An expectation value from energy bounds for a well with exponential walls

A particle on the line has H = −d²/dx² + V with V = 2e^(−2x) + e^(−x) + 9e^(2x) (ħ²/2m = 1). E₀ is its lowest energy. Enclose ⟨e^(−2x)⟩₀, the average in the eigenstate of energy E₀.

Bounds are rounded outwards (lower ones down, upper ones up). Gaps and percentages come from the rounded numbers as printed.

Put y = e^(−x) > 0, so that y′ = −y and V = 2y² + y + 9/y².

If H + λO ≥ e, then E₀ + λ⟨O⟩₀ ≥ e. With an upper bound on E₀, each sign of λ bounds ⟨O⟩₀ from one side. Here O = y². Take ψ = φ = y^(9/2) e^(−3y), so that ψ′/φ = 3y − 9/2. Averaging over the normalized φ², ⟨yⁿ⁺¹⟩/⟨yⁿ⟩ = (n + 9)/6, so ⟨1/y²⟩ = 9/14, ⟨y⟩ = 3/2 and ⟨y²⟩ = 5/2. Then
  kinetic = ⟨9y² − 27y + 81/4⟩ = 45/2 − 81/2 + 81/4 = 9/4
  potential = ⟨2y² + y + 9/y²⟩ = 5 + 3/2 + 81/14 = 86/7
and E₀ ≤ 9/4 + 86/7 = 407/28 < 14.54.

For real W(x), integrating ‖ψ′ + Wψ‖² by parts gives H = A†A + U, with A = d/dx + W and U = V + W′ − W². As A†A ≥ 0, H ≥ inf U, and a number lies under U if the difference can be written with no negative term.

With λ = 2, V becomes 4y² + y + 9/y². For W = 3/y − 2y,
  W′ = 2y + 3/y and W² = 4y² − 12 + 9/y²
  U = 3y + 12 + 3/y
  y(U − 18) = 3y² − 6y + 3 = 3(y − 1)² ≥ 0
so H + 2O ≥ 18. Hence ⟨O⟩₀ ≥ (18 − 407/28)/2 = 97/56 > 1.73.

With λ = −1, V becomes y² + y + 9/y². For W = 3/y − y,
  W′ = y + 3/y and W² = y² − 6 + 9/y²
  U = 2y + 6 + 3/y
  y(U − 87/8) = 2y² − 39y/8 + 3 = 2(y − 39/32)² + 15/512 ≥ 0
so H − O ≥ 87/8 > 10.87. Hence ⟨O⟩₀ ≤ (87/8 − 407/28)/(−1) = 205/56 < 3.67.

So 1.73 ≤ ⟨e^(−2x)⟩₀ ≤ 3.67, a gap of 109% of the observable's standard deviation (1.78). Numerically (uncertified) ⟨e^(−2x)⟩₀ ≈ 2.449. On the same scale the lower bound misses it by 40%, and the upper by 69%.